Γ₈⊗(e + t₂) Jahn–Teller model with anharmonicity: second level of a sector

An electronic quartet is coupled to five degenerate vibrations aᵢ through Hermitian 4×4 matrices with ΓᵢΓₖ + ΓₖΓᵢ = 2δᵢₖ. Their number of quanta, N = Σaᵢ†aᵢ, has no cut-off, and in units of one quantum
H = N + 0.05N(N − 1) + 0.2ΣᵢΓᵢ(aᵢ + aᵢ†).
Enclose the second-lowest eigenvalue E among the states that H connects to a state with no quanta.

Bounds are rounded outwards (lower ones down, upper ones up). Gaps and percentage errors come from the printed numbers.

With A = ΣΓᵢaᵢ, anticommutation gives AA† + A†A = 2N + 5. So repeated A† generates a chain from N = 0, along which A†A takes the values 0, 5, 2, 7, 4, …. In this chain d(n) = ⟨n|H|n⟩ and β(n) = ⟨n−1|H|n⟩², counting sites from 0.
d(2j) = 2j + 0.05(2j)(2j−1) = 0.2j² + 1.9j, β(2j) = 0.04(2j).
d(2j+1) = (2j+1) + 0.05(2j+1)(2j) = 0.2j² + 2.1j + 1, β(2j+1) = 0.04(2j+5).
Thus d = 0, 1, 2.1, 3.3, 4.6, 6, 7.5, 9.1, … and β = 0, 0.2, 0.08, 0.28, 0.16, 0.36, 0.24, 0.44, ….

For any weight q > 0, a link can lower the energy by at most qψ(n)² + (β/q)ψ(n−1)², by a completed square. So H ≥ diag R, with R(n) = d(n) − q(n) − β(n+1)/q(n+1) and q(0) = 0. For the tail, q(2j) = 0.25(2j) and q(2j+1) = 0.25(2j+5) give
R(2j) = 0.2j² + 1.9j − 0.25(2j) − 0.16 = 0.2j² + 1.4j − 0.16,
R(2j+1) = 0.2j² + 2.1j + 1 − 0.25(2j+5) − 0.16 = 0.2j² + 1.6j − 0.41.
Beyond site 4, R(n) ≥ R(5) = 3.59 ≥ x = 1.091, so there the pivots of H − x, eliminated inwards by p(n) = d(n) − x − β(n+1)/p(n+1), are at least q(n). From q(5) = 2.25, rounding down:
p(4): 3.509 − 0.36/2.25 → 3.349
p(3): 2.209 − 0.16/3.349 → 2.161
p(2): 1.009 − 0.28/2.161 → 0.879
p(1): −0.091 − 0.08/0.879 → −0.183
p(0): −1.091 + 0.2/0.183 → 0.001
With one negative pivot, Sylvester's law of inertia allows at most one level below x, so E ≥ 1.091.

Cutting the chain after site 4 can only raise each level (Ritz). At x = 1.093, rounding up:
p(4): 3.507 → 3.507
p(3): 2.207 − 0.16/3.507 → 2.162
p(2): 1.007 − 0.28/2.162 → 0.878
p(1): −0.093 − 0.08/0.878 → −0.184
p(0): −1.093 + 0.2/0.184 → −0.006
Two are negative, so E < 1.093.

Likewise, with more digits and enough sites to converge, for levels 1 to 3:
level | uncoupled | lower | upper
1 | 0 | −0.1756 | −0.1755
2 | 1 | 1.0920 | 1.0921
3 | 2.1 | 1.9708 | 1.9709
Levels 2 and 3 stay at least 0.878 apart.

Levels 1 to 3 have the mean spacing D ≈ 1.07. Each row is a separate certificate, whose pivots keep more digits than the worked ones.
last site kept | lower (pivots) | upper (chain cut there) | gap/D | time
1 | 1.03 | 1.18 | 0.14 | 3 ms
2 | 1.089 | 1.102 | 0.012 | 3 ms
3 | 1.09147 | 1.09229 | 7.7e-4 | 4 ms
4 | 1.092057 | 1.092069 | 1.1e-5 | 3 ms
5 | 1.09206341 | 1.09206358 | 1.6e-7 | 3 ms
6 | 1.0920635408 | 1.0920635419 | 1.0e-9 | 3 ms

The uncertified eigenvector's largest weights are 78.3% on site 1, 13.1% on site 0 and 8.1% on site 2, with ⟨N⟩ ≈ 0.960. Second-order perturbation theory about site 1 gives 1 + 0.2/1 − 0.08/1.1 ≈ 1.127, which is too high by 3.3% of D.